A parabolic quantum dot with Rashba coupling in a magnetic field

An electron in the continuum plane has H = ½π² + ½r² + 1.5(σ_xπ_y − σ_yπ_x) − 0.1σ_z, with π = p + 0.75(−y, x) for a field B = 1.5, Pauli matrices σ and ħ = m = e = 1. Enclose E, the lowest level with J = L_z + σ_z/2 = −1/2.

Bounds, including intermediate ones, are rounded outwards (lower ones down, upper ones up). Relative gaps and percentages come from the printed numbers.

The Fock–Darwin frequencies are Ω = √(1 + 0.5625) = 1.25 and Ω ± B/2 = 2 and 0.5. With n₊ and n₋ circular quanta, L_z = n₊ − n₋ and the energy is 1.25 + 2n₊ + ½n₋ − 0.1σ_z. The coupling raises n₊ while turning ↑ to ↓, with the squared element (1.5·2)²(n₊ + 1)/1.25 = 7.2(n₊ + 1), and raises n₋ while turning ↓ to ↑, with 0.45(n₋ + 1). The sector is a chain with energies aᵢ and bonds bᵢ from i to i + 1:
i | n₊, n₋, spin | aᵢ | bᵢ²
0 | 0, 0, ↓ | 1.35 | 0.45
1 | 0, 1, ↑ | 1.65 | 7.2
2 | 1, 1, ↓ | 3.85 | 0.9
3 | 1, 2, ↑ | 4.15 | 14.4
4 | 2, 2, ↓ | 6.35 | 1.35
5 | 2, 3, ↑ | 6.65 | 21.6
6 | 3, 3, ↓ | 8.85 | 1.8
7 | 3, 4, ↑ | 9.15 | 28.8
8 | 4, 4, ↓ | 11.35 | 2.25
9 | 4, 5, ↑ | 11.65 | 36

Read as a gauge field, the coupling costs 2.25, and the diamagnetic inequality gives H ≥ 1 − 2.25 − 0.1 = −1.35. Completing a square on each mode instead leaves 1.25 − 0.1 − 3.6 for ↑ and 1.25 + 0.1 − 0.9 for ↓, so H ≥ −2.45.

Cutting the chain gives upper bounds. For lower bounds, Cauchy–Schwarz trades each bond b of the tail for shifts −w and −b²/w of its two sites. If the tail then stays above ε, there are at most as many levels below ε as negative pivots dᵢ = aᵢ − ε − bᵢ²/dᵢ₊₁.

Keep 4 sites, with w alternating between 2.9 and 0.32 from b₃ on. Site 4 becomes 6.35 − 0.32 − 14.4/2.9 ≥ 1.064, and site 5 becomes 6.65 − 2.9 − 1.35/0.32 ≥ −0.469. Every two sites these rise by 0.017 and 1.1. At ε = −0.484:
  d₃ = 4.634 − 2.9 ≈ 1.734
  d₂ = 4.334 − 0.9/1.734 ≈ 3.815
  d₁ = 2.134 − 7.2/3.815 ≈ 0.2467
  d₀ = 1.834 − 0.45/0.2467 ≈ 0.0099
With no negative pivots, E ≥ −0.484. The plain cut at ε = −0.390 has
  d₃ = 4.54
  d₂ = 4.24 − 0.9/4.54 ≈ 4.041762
  d₁ = 2.04 − 7.2/4.041762 ≈ 0.258599
  d₀ = 1.74 − 0.45/0.258599 ≈ −0.00015
With one negative pivot, E ≤ −0.390.

Keep 8 sites, with w alternating between 2.9 and 0.25 from b₇ on. Site 8 becomes 11.35 − 0.25 − 28.8/2.9 ≥ 1.168965, and site 9 becomes 11.65 − 2.9 − 2.25/0.25 ≥ −0.250000. Every two sites these rise by 0.017 and 0.70. At ε = −0.441342:
  d₇ = 9.591342 − 2.9 ≈ 6.691342
  d₆ = 9.291342 − 1.8/6.691342 ≈ 9.02233767
  d₅ = 7.091342 − 21.6/9.02233767 ≈ 4.69728396
  d₄ = 6.791342 − 1.35/4.69728396 ≈ 6.50394187
  d₃ = 4.591342 − 14.4/6.50394187 ≈ 2.37730007
  d₂ = 4.291342 − 0.9/2.37730007 ≈ 3.91276127
  d₁ = 2.091342 − 7.2/3.91276127 ≈ 0.25120929
  d₀ = 1.791342 − 0.45/0.25120929 ≈ 0.0000070
With no negative pivots, E ≥ −0.441342. The plain cut at ε = −0.441322 has
  d₇ = 9.591322
  d₆ = 9.291322 − 1.8/9.591322 ≈ 9.103652354
  d₅ = 7.091322 − 21.6/9.103652354 ≈ 4.718647917
  d₄ = 6.791322 − 1.35/4.718647917 ≈ 6.5052230955
  d₃ = 4.591322 − 14.4/6.5052230955 ≈ 2.377716135
  d₂ = 4.291322 − 0.9/2.377716135 ≈ 3.912807514
  d₁ = 2.091322 − 7.2/3.912807514 ≈ 0.251211038
  d₀ = 1.791322 − 0.45/0.251211038 ≈ −0.00000056
With one negative pivot, E ≤ −0.441322.

In exact arithmetic, with gaps relative to the oscillator energy 1.25:
sites | first w | lower | upper | relative gap | seconds
1 | 2.8 | −1.5 | 1.4 | 2.3 | 0.03
2 | 2.9 | −1.5 | 0.9 | 1.9 | 0.04
3 | 0.52 | −0.49 | −0.33 | 0.13 | 0.04
4 | 2.9 | −0.484 | −0.390 | 0.075 | 0.04
5 | 0.33 | −0.4420 | −0.4373 | 0.0038 | 0.04
6 | 2.9 | −0.4419 | −0.4399 | 0.0016 | 0.04
8 | 2.9 | −0.441342 | −0.441322 | 1.6e-5 | 0.05
10 | 2.9 | −0.44133773 | −0.44133761 | 9.6e-8 | 0.05

The eigenstate's weights on sites 0 to 7 are about 0.08187, 0.58381, 0.27456, 0.04372, 0.01488, 9.1e-4, 2.4e-4 and 8.6e-6 (uncertified). They give ⟨σ_z⟩ ≈ 0.257. Second-order perturbation theory from site 0 gives 1.35 − 0.45/0.3 ≈ −0.150, which is above the best upper bound by 23% of 1.25.

The lowest level at six values of J:
J | without the coupling | lower | upper
3/2 | 3.15 | 0.23348 | 0.23349
1/2 | 1.15 | −0.71804 | −0.71803
−1/2 | 1.35 | −0.44134 | −0.44133
−3/2 | 1.85 | −0.12565 | −0.12564
−5/2 | 2.35 | 0.21365 | 0.21366
−7/2 | 2.85 | 0.56925 | 0.56926
Of these, J = 1/2 is the lowest.